Sharing the kinetic energy among the terms of the potential −1/r^(3/2) + √r

In the continuum in three dimensions, H = −∇² + V(r) (ħ = 1, mass ½), with V(r) = −1/r^(3/2) + √r. Bound the lowest level E for ℓ = 1, ℓ = 3 and ℓ = 5 by splitting H into two one-term problems. Errors, in brackets, are relative to the kinetic energy.

Bounds are rounded outwards (lower ones down, upper ones up), and the scaled levels ε are rounded down. Errors come from the printed numbers.

Give each term a share x of T = −∇². The lowest level of a sum is at least the sum of the lowest levels, which by scaling are ε/x³ for −1/r^(3/2) and x^(1/5) ε for √r. Each ε is the level for coefficients of unit size. It depends on λ, where the centrifugal term is (λ² − ¼)/r². Validated node counts bound ε from below. The best shares make ⟨T⟩ equal in the pieces' own ground states. Next, λ²/r² can have its own shares y, so that a piece's kinetic part is proportional to x(−d²/dr² − 1/(4r²)) + yλ²/r², and its own λ is λ√(y/x). The best y make the pieces agree on ⟨1/r²⟩ too. Moments are uncertified, as is a piece's slack, which is its energy in the true state minus its lowest level. Errors are measured from the middle of the true level's interval.

For ℓ = 1, λ = 1.5, and the true level has 2.067956 < E < 2.067957, ⟨T⟩ ≈ 0.626 and ⟨1/r²⟩ ≈ 0.193. With ε = −0.00265371 and 2.30049, equal shares give −0.0212 + 2.0027, or E ≥ 1.981 (14%), and ⟨T⟩ ≈ 0.127 and 0.801. Shares 0.334 and 0.666 give −0.0712 + 2.1209, or E ≥ 2.049 (3.0%), with ⟨T⟩ ≈ 0.640 and 0.637, and ⟨1/r²⟩ ≈ 0.232 and 0.184. With both kinds of share:
term | x | y | own λ | ε | level | ⟨1/r²⟩ | share of slack
−1/r^(3/2) | 0.11 | 0.412 | 2.9030 | −0.0000890207 | −0.06688 | 0.193 | 84%
√r | 0.89 | 0.588 | 1.2192 | 2.18403 | 2.13372 | 0.194 | 16%
This sums to E ≥ 2.0668 (0.18%), so y removes 94% of the error. The radial function r exp(−½(r/b)²) has ⟨H⟩ ≈ 2.5/b² − 0.691367/b^(3/2) + 1.20989√b. At b = 2.02 that is 0.6127 − 0.2408 + 1.7196, so E ≤ 2.092 (3.8%). The radial function r exp(−½(r/b)^1.4) has ⟨H⟩ ≈ 0.980303/b² − 0.369382/b^(3/2) + 1.525251√b. At b = 1.25 that is 0.627394 − 0.264308 + 1.705282, so E ≤ 2.06837 (0.066%).

For ℓ = 3, λ = 3.5, and the true level has 2.8659501 < E < 2.8659502, ⟨T⟩ ≈ 0.647 and ⟨1/r²⟩ ≈ 0.0434. With ε = −0.000032362 and 2.95445, equal shares give −0.0003 + 2.5720, or E ≥ 2.571 (46%), and ⟨T⟩ ≈ 0.00155 and 1.03. Shares 0.111 and 0.889 give −0.02366 + 2.88574, or E ≥ 2.8620 (0.61%), with ⟨T⟩ ≈ 0.640 and 0.649, and ⟨1/r²⟩ ≈ 0.0475 and 0.0432. With both kinds of share:
term | x | y | own λ | ε | level | ⟨1/r²⟩
−1/r^(3/2) | 0.026 | 0.124 | 7.6435 | −0.000000403677 | −0.0229675 | 0.0434
√r | 0.974 | 0.876 | 3.3193 | 2.90411 | 2.8888491 | 0.0434
This sums to E ≥ 2.865881 (0.011%), so y removes 98% of the error. The radial function r³ exp(−½(r/b)^1.5) has ⟨H⟩ ≈ 1.8236012/b² − 0.2/b^(3/2) + 1.78350915√b. At b = 1.68 that is 0.6461172 − 0.0918472 + 2.3116921, so E ≤ 2.865963 (0.0020%).

For ℓ = 5, λ = 5.5, and the true level has 3.3896613 < E < 3.3896614, ⟨T⟩ ≈ 0.721 and ⟨1/r²⟩ ≈ 0.0209. With ε = −0.00000262734 and 3.44244, equal shares give −0.00002 + 2.9968, or E ≥ 2.996 (55%), and ⟨T⟩ ≈ 0.000126 and 1.20. Shares 0.0575 and 0.9425 give −0.01382 + 3.40191, or E ≥ 3.3880 (0.23%), with ⟨T⟩ ≈ 0.721 and 0.722, and ⟨1/r²⟩ ≈ 0.0224 and 0.0208. With both kinds of share:
term | x | y | own λ | ε | level | ⟨1/r²⟩
−1/r^(3/2) | 0.013 | 0.062 | 12.011 | −0.0000000295267 | −0.0134396 | 0.0209
√r | 0.987 | 0.938 | 5.3617 | 3.412 | 3.4030823 | 0.0209
This sums to E ≥ 3.389642 (0.0027%), so y removes 99% of the error. The radial function r⁵ exp(−½(r/b)^1.6) has ⟨H⟩ ≈ 3.04502/b² − 0.158013/b^(3/2) + 1.8990525√b. At b = 2.06 that is 0.717556 − 0.053443 + 2.725653, so E ≤ 3.38977 (0.015%).